The magnetization curve of the spin-(½, 1, ½) Heisenberg comb with two-spin teeth

Each cell n ∈ ℤ has spins aₙ, bₙ and cₙ of lengths ½, 1 and ½ (ħ = 1), and

H = H₀ − h Sᶻ_total, with H₀ = Σₙ [aₙ·aₙ₊₁ + aₙ·bₙ + 1.5 bₙ·cₙ].

Bound M, the ground state's Sᶻ per cell, for h ≥ 0.

Bounds on energies, M and h are rounded outwards (lower ones down, upper ones up). Widths come from the printed bounds.

Let e(h) be the ground-state energy per cell. At h = 0.6, the translates of

K = 0.6 a₁·a₂ + 0.4 a₂·a₃ + 0.3 a₁·b₁ + 0.7 a₂·b₂ + 0.6 b₁·c₁ + 0.9 b₂·c₂ − 0.3 aᶻ₁ − 0.3 aᶻ₂ − 0.3 bᶻ₁ − 0.3 bᶻ₂ − 0.3 cᶻ₁ − 0.3 cᶻ₂

add up to H. The lowest sectors of K begin at −2.005 for total Sᶻ = −3/2 (47 states), −2.599 for −½ (66), −2.6483 for ½ (66) and −2.622 for 3/2 (47). So e(0.6) ≥ −2.649.

Below, L ≤ e comes in the same way from clusters of up to eight spins, with the best added operator that cancels between translates. These are separate certificates, which are not printed, and L(0.6) = −2.602 improves on the bound from K. A matrix-product state with ⟨H₀⟩ ≤ ε and magnetization m (both rounded safely) gives e ≤ U = ε − hm, rounded up. Reversing all spins shows that M ≥ 0 for h > 0. A ground state at h is a trial state at h′, so (h′ − h)M ≤ U(h) − L(h′), and the best h′ on each side gives the last column. A cluster certificate proves M = 2 for h > 3.339.

h | ε | m | U | L | proved M
0 | −2.5846 | 0 | −2.5846 | −2.6 | within ±0.029
0.3 | −2.5846 | 0 | −2.5846 | −2.6 | 0 to 0.058
0.6 | −2.5846 | 0 | −2.5846 | −2.602 | 0 to 0.32
0.9 | −2.3369 | 0.3415 | −2.6442 | −2.678 | 0.14 to 0.57
1.2 | −2.1824 | 0.4908 | −2.7713 | −2.813 | 0.31 to 0.68
1.5 | −2.0436 | 0.5937 | −2.9341 | −2.983 | 0.42 to 0.80
1.8 | −1.811 | 0.7334 | −3.1311 | −3.178 | 0.53 to 0.94
2.1 | −1.2923 | 1 | −3.3923 | −3.413 | 0.71 to 1.07
2.4 | −1.2923 | 1 | −3.6923 | −3.713 | 0.93 to 1.42
2.7 | −0.0025 | 1.5093 | −4.0776 | −4.118 | 1.21 to 1.73
3 | 0.5657 | 1.71 | −4.5643 | −4.616 | 1.48 to 1.84
3.3 | 1.177 | 1.9028 | −5.1022 | −5.114 | 1.64 to 1.993
3.6 | 1.5 | 2 | −5.7 | −5.7 | 2

The trial energy −2.5846 exceeds L(0.6) by at most 0.0174, so M ≤ 0.0174/(0.6 − h) below 0.6. For 0 < h ≤ 0.45, this keeps M within 0 to 0.12. The trial state at h = 0 has, averaged over n, ⟨aₙ·aₙ₊₁⟩ = −0.175, ⟨aₙ·bₙ⟩ = −0.912 and ⟨bₙ·cₙ⟩ = −0.998.

The trial states stay at m ≈ 1 (1/2 of saturation) from h = 2.1 to 2.4, but with U − L up to 0.0207 there, M is held only loosely. The trial state at h = 2.1 has, averaged over n, ⟨aᶻₙ⟩ = 0.229, ⟨bᶻₙ⟩ = 0.604, ⟨cᶻₙ⟩ = 0.166, ⟨aₙ·aₙ₊₁⟩ = −0.126, ⟨aₙ·bₙ⟩ = −0.360 and ⟨bₙ·cₙ⟩ = −0.538.

At h = 0.3, the rows 0 and 0.6 give (−2.6 + 2.5846)/0.3 ≤ M ≤ (−2.5846 + 2.602)/0.3. That interval depends on the cluster (a run of sites in the order a₁, b₁, c₁, a₂, …) as follows. The row a₁…a₃ beats the −2.649 of K on the same cluster, because K has only simple weights and no other added operator.

best of up to three clusters of each length, by the sum of both L | L(0) | L(0.6) | M(0.3) | width, as a part of saturation | time
a₁…a₂ | −2.697 | −2.789 | 0 to 0.69 | 35% | 0.04 s
a₁…b₂ | −2.693 | −2.717 | 0 to 0.45 | 23% | 0.09 s
a₁…c₂ | −2.693 | −2.7 | 0 to 0.39 | 20% | 0.1 s
a₁…a₃ | −2.603 | −2.605 | 0 to 0.068 | 3.4% | 0.6 s
first table (up to 8 spins) | −2.6 | −2.602 | 0 to 0.058 | 2.9% | 3 s

The rounded table can't prove an exactly flat plateau, but it limits how wide one can be. A state of magnetization M has ⟨H₀⟩ ≥ L + hM for every row of the first table. To be a ground state it must lie at or below every trial energy, which is possible only between the fields listed here for chosen values of M.

M | ⟨H₀⟩ ≥ | lowest h | highest h
0 | −2.6 | 0 | (−2.3369 + 2.6)/0.3415 ≤ 0.78
1 | −1.313 | (−1.313 + 1.811)/(1 − 0.7334) ≥ 1.86 | (−0.0025 + 1.313)/(1.5093 − 1) ≤ 2.58